Sums of squares for a spin-½ chain with XIZ and XX terms

Each site n ∈ ℤ has a spin ½, with Pauli matrices Xₙ, Yₙ, Zₙ, and

H = Σₙ [XₙZₙ₊₂ + 0.5 XₙXₙ₊₁].

Bound the ground-state energy per site, e, by writing H as a constant plus squares.

Bounds are rounded outwards (lower ones down, upper ones up), but values after ≈ are rounded to the nearest. Gaps come from the printed numbers.

Term by term, e ≥ −1.5. Anticommuting terms do better: (X₁Z₃ + 0.5X₂X₃)² = 1.25, so e ≥ −√1.25 ≥ −1.119.

A square A†A has a nonnegative mean, and a Pauli string's lies in [−1, 1]. Write ≃ for equality once summed over translates.
A = 6 + 2iY₄ + 3X₃X₄ + 4X₁Z₃ + 2X₃Z₅ has A†A = 69 + 36X₃X₄ − 12X₃Z₄ + 12X₄Z₅ + 48X₁Z₃ + 24X₃Z₅ ≃ 69 + 36X₁X₂ + 72X₁Z₃.
The summand of H is then ≃ (1/72) A†A − 23/24, so e ≥ −23/24 ≈ −0.9583.

Matrix-product states of bond dimension χ give e ≤ −0.835 (χ = 2) and −0.861 (χ = 4 to 32). The best product state found has −0.8090, which puts the correlation energy at about 0.0520. Gaps to −0.861 below are fractions of that.

A semidefinite program finds the best squares built from all strings, of limited length, in a window of sites, with leftover terms of H bounded by their size:

most factors | most sites spanned | window | strings | e ≥ | gap | time
1 | 1 | 4 | 13 | −1.368 | 975% | 0.02 s
1 | 1 | 12 | 37 | −1.368 | 975% | 0.03 s
2 | 2 | 4 | 40 | −1.068 | 398% | 0.03 s
2 | 2 | 10 | 112 | −1.059 | 381% | 0.2 s
2 | 3 | 6 | 100 | −0.896 | 67% | 0.1 s
3 | 3 | 4 | 112 | −1.068 | 398% | 0.08 s
3 | 3 | 6 | 208 | −0.881 | 38% | 0.7 s
2 | 3 | 10 | 184 | −0.893 | 62% | 0.9 s
3 | 3 | 8 | 304 | −0.875 | 27% | 4 s
3 | 4 | 6 | 397 | −0.874 | 25% | 3 s

So −0.874 ≤ e ≤ −0.861. The lower bound comes from the row (3, 4, 6), by a separate certificate that is not printed.

uncertified mean | best row's optimum | trial state
XₙZₙ₊₂ | −0.587 | −0.547
XₙXₙ₊₁ | −0.573 | −0.628